A one-dimensional mixture of two Bose gases and one Fermi gas with contact repulsion

Spinless particles fill an infinite line, with ħ = 1, total density 1 and pair potentials λc δ(x − x′). We bound the ground-state energy per particle, E, at λ = 0.05, 0.1, 1 and 2.

Species | Density | Mass | c with A | c with B | c with C
A (boson) | 0.3 | 1 | 4 | 4 | 4
B (boson) | 0.5 | 0.5 | 4 | 3 | 1
C (fermion) | 0.2 | 5 | 4 | 1 | –

Bounds on E and e(γ) are rounded outwards (lower ones down, upper ones up). Gaps come from the printed numbers.

A Lieb–Liniger gas of density n, inverse mass μ and coupling g has the energy density μn³e(γ)/2, with γ = g/(μn). Here e rises from γ at weak coupling to π²/3, and is enclosed from its integral equation, at the unrounded γ. The lowest state of any symmetry is bosonic, so this is a lower bound for any set of species that share μ and g. Split H into such pieces, where the μ's of those that hold a species add to at most its 1/mass, and the g's of those that hold a pair to at most its λc. The pieces' energies add to a lower bound. Like fermions never meet, so their coupling counts as ∞.

λ | Piece | n | μ | g | γ | e(γ) ≥ | Energy
0.05 | ABC | 1 | 0.14 | 0.05 | 0.357 | 0.2747 | 0.01923
0.05 | AB | 0.8 | 0.8 | 0.1 | 0.156 | 0.1316 | 0.02695
0.05 | AC | 0.5 | 0.06 | 0.05 | 1.67 | 0.9283 | 0.00348
So E ≥ 0.0496. Unused coupling: AB 0.05, AC 0.1.
0.1 | ABC | 1 | 0.15 | 0.1 | 0.667 | 0.4640 | 0.03480
0.1 | AB | 0.8 | 0.8 | 0.2 | 0.313 | 0.2446 | 0.05009
0.1 | AC | 0.5 | 0.05 | 0.1 | 4.00 | 1.584 | 0.00495
So E ≥ 0.0898. Unused coupling: AB 0.1, AC 0.2.
1 | ABC | 1 | 0.2 | 0.988 | 4.94 | 1.758 | 0.1758
1 | AB | 0.8 | 0.8 | 1.85 | 2.89 | 1.322 | 0.2707
1 | B | 0.5 | 1 | 0.162 | 0.324 | 0.2524 | 0.0158
So E ≥ 0.462. Unused coupling: AA 1.162, AB 1.162, AC 3.012, BC 0.012.
2 | ABC | 1 | 0.2 | 1.6 | 8.00 | 2.146 | 0.2146
2 | AB | 0.8 | 0.8 | 3.6 | 5.63 | 1.865 | 0.3820
2 | B | 0.5 | 1 | 0.8 | 1.60 | 0.9023 | 0.0564
So E ≥ 0.653. Unused coupling: AA 2.8, AB 2.8, AC 6.4, BC 0.4.

From above, a group of species shares one Lieb–Liniger wavefunction, with μ averaged over its particles and g over its pairs. Groups that overlap are independent, and add the mean field λc n n′ for each two of their species. Separate domains divide the line; n is then the density inside one, and its energy is weighted by its share.

λ | Group | Domain (share) | n | μ | g | γ | e(γ) ≤ | Energy
0.05 | A | 1 (0.34) | 15/17 | 1 | 0.2 | 0.227 | 0.1842 | 0.02151
0.05 | B | 2 (0.66) | 25/33 | 2 | 0.15 | 0.0990 | 0.08642 | 0.02480
0.05 | C | 2 (0.66) | 10/33 | 0.2 | ∞ | ∞ | 3.290 | 0.00604
Mean field adds 0.00758, so E ≤ 0.0600.
0.1 | A | 1 (0.35) | 6/7 | 1 | 0.4 | 0.467 | 0.3454 | 0.03806
0.1 | B | 2 (0.65) | 10/13 | 2 | 0.3 | 0.195 | 0.1610 | 0.04763
0.1 | C | 2 (0.65) | 4/13 | 0.2 | ∞ | ∞ | 3.290 | 0.00623
Mean field adds 0.01538, so E ≤ 0.1073.
1 | A | 1 (0.34) | 15/17 | 1 | 4 | 4.53 | 1.688 | 0.1971
1 | B | 2 (0.66) | 25/33 | 2 | 3 | 1.98 | 1.044 | 0.2996
1 | C | 2 (0.66) | 10/33 | 0.2 | ∞ | ∞ | 3.290 | 0.0060
Mean field adds 0.1515, so E ≤ 0.655.
2 | A | 1 (0.33) | 10/11 | 1 | 8 | 8.80 | 2.219 | 0.2751
2 | B | 2 (0.67) | 50/67 | 2 | 6 | 4.02 | 1.589 | 0.4425
2 | C | 2 (0.67) | 20/67 | 0.2 | ∞ | ∞ | 3.290 | 0.0059
Mean field adds 0.2985, so E ≤ 1.022.

Method | λ = 0.05 | λ = 0.1 | λ = 1 | λ = 2
E ≥, pieces of one species (0.02 s per λ) | 0.0247 | 0.0428 | 0.205 | 0.280
E ≥, pieces of up to two species (0.06 s) | 0.0448 | 0.0801 | 0.410 | 0.591
E ≥, pieces of up to three species (0.06 s) | 0.0496 | 0.0898 | 0.462 | 0.653
E ≤, all independent | 0.0718 | 0.1369 | 1.146 | 2.161
E ≤, one group | 2.2043 | 2.2043 | 2.205 | 2.205
E ≤, all apart | 0.0937 | 0.1550 | 0.728 | 1.028
E ≤, best grouping | 0.0600 | 0.1073 | 0.655 | 1.022
best gap/upper bound | 17% | 16% | 29% | 36%